12 particles with the logarithmic repulsion −ln r in a periodic 2D cell

12 identical classical particles lie in a periodic cell of area 12, which is a 1 : √3 rectangle. They and their images interact by v(r) = −ln r, in a uniform neutralizing background. Enclose e₀, the least value of the energy per particle e.

Bounds, including those on the frustration, are rounded outwards (lower ones down, upper ones up). Gaps come from the printed bounds.

The edges are 2.632, 4.559, and the wave exp(2πik·x) with indices (n₁ n₂) has k² = q/20.785, where q = 3n₁² + n₂². Take Ewald's split v = s + w with s = ½E₁(πr²), and let a hat denote the Fourier transform. Then e = b + ½ Σ s(r) + ½ Σ m ŵ(k). The first sum is over a particle's partners and images, averaged over particles, and the second over k ≠ 0, with m = |Σ exp(2πik·x)|²/144. The constant is b = [−ŝ(0) − w(0)]/2 = −0.68049. Both sums are nonnegative, so e₀ ≥ −0.6805.

A Bravais lattice fits if its reciprocal basis has integer indices with determinant ±12. The best found are:
basis | q | first three r (partners) | ½ Σ s | ½ Σ m ŵ | e, at most
(1 4) (3 0) | 19, 27 | 0.956 (2), 1.14 (2), 1.161 (2) | 0.0108 | 0.0136 | −0.6560
(2 3) (2 −3) | 21, 21 | 1.005 (4), 1.316 (2), 1.52 (2) | 0.01085 | 0.01363 | −0.6560
(0 4) (3 2) | 16, 31 | 0.877 (2), 1.221 (4), 1.741 (4) | 0.01555 | 0.02039 | −0.6445
(2 −2) (1 5) | 16, 28 | 0.877 (2), 1.161 (2), 1.316 (2) | 0.01567 | 0.02056 | −0.6442
None of 304 numerical descents beats the first.

Following Delsarte and Yudin, move a function g(x) = Σ g_k cos(2πk·x)/12 from the first sum to the second. Both stay nonnegative if g lies below s summed over images and g_k ≥ −ŵ(k), and the bound rises by [g₀ − g(0)]/2. Linear programs find g, and Taylor bounds on boxes prove the inequality. Gaps are relative to the 0.0245 between b and the upper bound. Unused waves have g_k = 0, so their ½ Σ m ŵ is dropped, which is listed for the best trial on the same scale. The relaxed (dual) optimum can give an unused wave an impossible m ≤ −0.002, and the first with k² < 5.5 is named.
q up to | waves | lower bound | gap | dropped | violated | seconds
4 | 10 | −0.6790 | 94% | 56% | m(1 2) = −0.60 | 0.2
13 | 26 | −0.6717 | 64% | 56% | m(0 4) = −0.29 | 0.3
21 | 40 | −0.6645 | 35% | 15% | m(3 2) = −0.15 | 0.3
43 | 78 | −0.6589 | 12% | under 0.1% | m(2 6) = −0.30 | 0.4
67 | 124 | −0.6585 | 10% | under 0.1% | m(4 5) = −0.035 | 0.8
103 | 186 | −0.6585 | 10% | under 0.1% | m(3 9) = −0.090 | 0.8
So −0.6585 ≤ e₀ ≤ −0.6560.

Some waves of the best certificate, with m averaged over those related by symmetry (uncertified; 0 means zero within the solvers' tolerance):
indices | number | q | k | ŵ | ŵ + g_k | m, relaxed | m, trial
(0 1) | 2 | 1 | 0.219 | 2.84 | 2.84 | 0 | 0
(1 0) | 2 | 3 | 0.380 | 0.701 | 0.685 | 0 | 0
(0 2) | 2 | 4 | 0.439 | 0.452 | 0.437 | 0 | 0
(1 2) | 4 | 7 | 0.580 | 0.164 | 0.143 | 0 | 0
(0 3) | 2 | 9 | 0.658 | 0.0943 | 0.0781 | 0 | 0
(1 3) | 4 | 12 | 0.760 | 0.0449 | 0.0267 | 0 | 0
(2 0) | 2 | 12 | 0.760 | 0.0449 | 0.0234 | 0 | 0
(2 1) | 4 | 13 | 0.791 | 0.0357 | 0.0158 | 0 | 0
(0 4) | 2 | 16 | 0.877 | 0.0184 | 0.00760 | 0 | 0
(2 2) | 4 | 16 | 0.877 | 0.0184 | 0.00379 | 0 | 0
(1 4) | 4 | 19 | 0.956 | 0.00985 | 0 | 0.15 | 0.50
(2 3) | 4 | 21 | 1.005 | 0.00659 | 0 | 0.45 | 0
(0 5) | 2 | 25 | 1.097 | 0.00302 | 0 | 0.27 | 0
(3 0) | 2 | 27 | 1.140 | 0.00207 | 0 | 0.10 | 1
(1 5) | 4 | 28 | 1.161 | 0.00172 | 0 | 0.26 | 0
(2 4) | 4 | 28 | 1.161 | 0.00172 | 0 | 0.081 | 0.50
(3 1) | 4 | 28 | 1.161 | 0.00172 | 0 | 0.29 | 0
(3 2) | 4 | 31 | 1.221 | 0.000985 | 0 | 0.17 | 0
(0 6) | 2 | 36 | 1.316 | 0.000398 | 0.00039 | 0 | 0
(3 3) | 4 | 36 | 1.316 | 0.000398 | 0.00077 | 0 | 0
(4 4) | 4 | 64 | 1.755 | 3.25×10⁻⁶ | 0.00050 | 0 | 0.50
Over all waves, and from unrounded values, the trial's ½ Σ (ŵ + g_k) m is 20% of the gap, with 20% from (4 4), and its pairs' s − g is the rest.

The infinite triangular crystal has e = −0.66056. This cell provably frustrates it, by between 0.0020 and 0.0046 per particle.